Zero-point energy of ⁶³Cu²⁷Al from local energies

The ¹Σ⁺ state of ⁶³Cu²⁷Al, not rotating, is modelled in cm⁻¹ on the whole line by

H = −1.285 d²/dx² + V, V = 14830y² + 100y³ + 1800y⁴, y = 1 − e⁻ˣ < 1.

Here x = 1.2(r − 2.39) for a bond length r in Å, and the reduced mass 18.885 u gives the kinetic coefficient K = 1.285. V was fitted to CCSD(T)/def2-TZVPP energies from 2.12 to 2.86 Å (rms error 2 cm⁻¹ about its unrounded minimum) and made to keep a single well outside that range; the rounded numbers define H.

Enclose the lowest eigenvalue E₀, and test the spectroscopic formulas for ⁶³Cu²⁷Al against it. All claims are about this model, not about experiment.

Bounds, including any figure marked "at least", are rounded outwards (lower ones down, upper ones up). Slacks and percentages come from the printed numbers.

Expanding, V = 14830(x² − 0.9933x³ + 0.6946x⁴ + …). Perturbation theory then gives levels Y₀₀ + ωₑ(v + ½) − ωₑxₑ(v + ½)², with ωₑ = 2√(1.285·14830) = 276.090927, ωₑxₑ = 1.038161 and Dunham's constant Y₀₀ = 0.057392.

A Morse curve D(y − η)² has levels (2v + 1)√(KD)(1 − η) − K(v + ½)². With D = 14846 and η = −1.6×10⁻⁵, V minus that curve is about −3.801×10⁻⁶ − 0.4751y − 16y² + 100y³ + 1800y⁴, which is at least −0.043 (lowest at y = −0.085). So

E₀ ≥ √(1.285·14846)·1.000016 − 1.285/4 − 0.043 ≥ 137.757.

For A = d/dx + W(y), H = K A†A + U with U = V − KW² + K(1 − y)dW/dy, so E₀ ≥ min U. A linear W repeats the Morse comparison. A term wy² in W would cancel the 100y³ at w ≈ 0.362, and keeps U bounded below for |w| < √(1800/1.285) = 37.4. Take

W = −0.4966 + 107.49y + 0.37y²,
U ≈ 137.8078 + 0.01165y − 17.5y² − 2.212y³ + 1800y⁴.

U has minima 137.7652 at y = −0.069 and 137.7653 at y = 0.070, so E₀ ≥ 137.765. That removes 9.3% of the Morse bound's slack. It is still 0.078 under the best upper bound below, 137.8427348. In an uncertified grid solution the discarded K⟨A†A⟩ accounts for 0.00012 cm⁻¹, and the rest is the mean of U above the bound.

From above, take φ = exp(−107.1x − 107.6e⁻ˣ). Integrating by parts, 215.2⟨yⁿ⁺¹⟩ = (1 − n)⟨yⁿ⟩ + n⟨yⁿ⁻¹⟩, so ⟨y⟩ = 0.004647, ⟨y²⟩ = 0.00464684015, ⟨y³⟩ = 2.1593×10⁻⁵ and ⟨y⁴⟩ = 6.457869×10⁻⁵. The kinetic energy is 1.285·107.1/2, and

E₀ ≤ ⟨H⟩ ≈ 68.8117500 + 68.9126394 + 0.0021593 + 0.1162416, at most 137.842791.

The local energy Hφ/φ ≈ 137.945 − 47.42y² + 100y³ + 1800y⁴ has variance σ² = 0.042823. Also V ≥ 14900y² − 1.1, which puts E₁ above 411.1. Temple's inequality, E₀ ≥ ⟨H⟩ − σ²/(E₁ − ⟨H⟩), then lowers ⟨H⟩ by 0.042823/(411.1 − 137.842791) ≈ 0.0001567, to E₀ ≥ 137.842633.

Now multiply φ by a polynomial F(y). Any positive ψ gives Barta's bound E₀ ≥ min Hψ/ψ, which is the factorization with W = −ψ′/ψ; a linear program chooses F for it. Temple's bound uses the F of lowest energy (Ritz's). Each slack is the distance below 137.8427348, relative to the anharmonic shift |E₀ − ωₑ/2| = 0.203.

degree ≤ | Barta | slack | Temple | slack | Ritz (upper) | time
0 | 137.43 | 203% | 137.842633 | 0.050% | 137.842791 | 200 ms
2 | 137.762 | 40% | 137.84263 | 0.052% | 137.842771 | 400 ms
4 | barely better | – | 137.8427321 | 0.0013% | 137.8427354 | 500 ms
6 | 137.8397 | 1.5% | 137.8427347 | 4.9×10⁻⁵% | 137.8427348 | 800 ms
8 | 137.842641 | 0.046% | 137.8427347 | 4.9×10⁻⁵% | 137.8427348 | 2.6 s

Barta's certificate for degree ≤ 6 is F = 1 − 0.002778y + 0.04082y² − 0.0751y³ − 1.697y⁴ − 1.11y⁵ + 1.85y⁶. Its local energy dips to 137.83982 at y = −0.136, 137.83973 at y = −0.011 and 137.83972 at y = 0.103, while φ has an rms width of 0.068 in y. Sturm's theorem shows that neither F nor (H − 137.8397)(Fφ)/φ has a root with y ≤ 1.

Barta's bound passes Temple's for φ alone at degree 8. For ⁶³Cu²⁷Al the best enclosure is 137.8427347 ≤ E₀ ≤ 137.8427348 cm⁻¹. Hence ωₑ/2 = 138.045 is too high by at least 0.20, ωₑ/2 − ωₑxₑ/4 = 137.7859 is too low by at least 0.056 and ωₑ/2 − ωₑxₑ/4 + Y₀₀ = 137.843315 is too high by at least 0.00058.

Gaps and ratios use the printed bounds unless stated. Intermediate decimals and uncertified values are each rounded from full precision. The final lower bound is the table's at degree 6, and the worked certificates are lower rungs.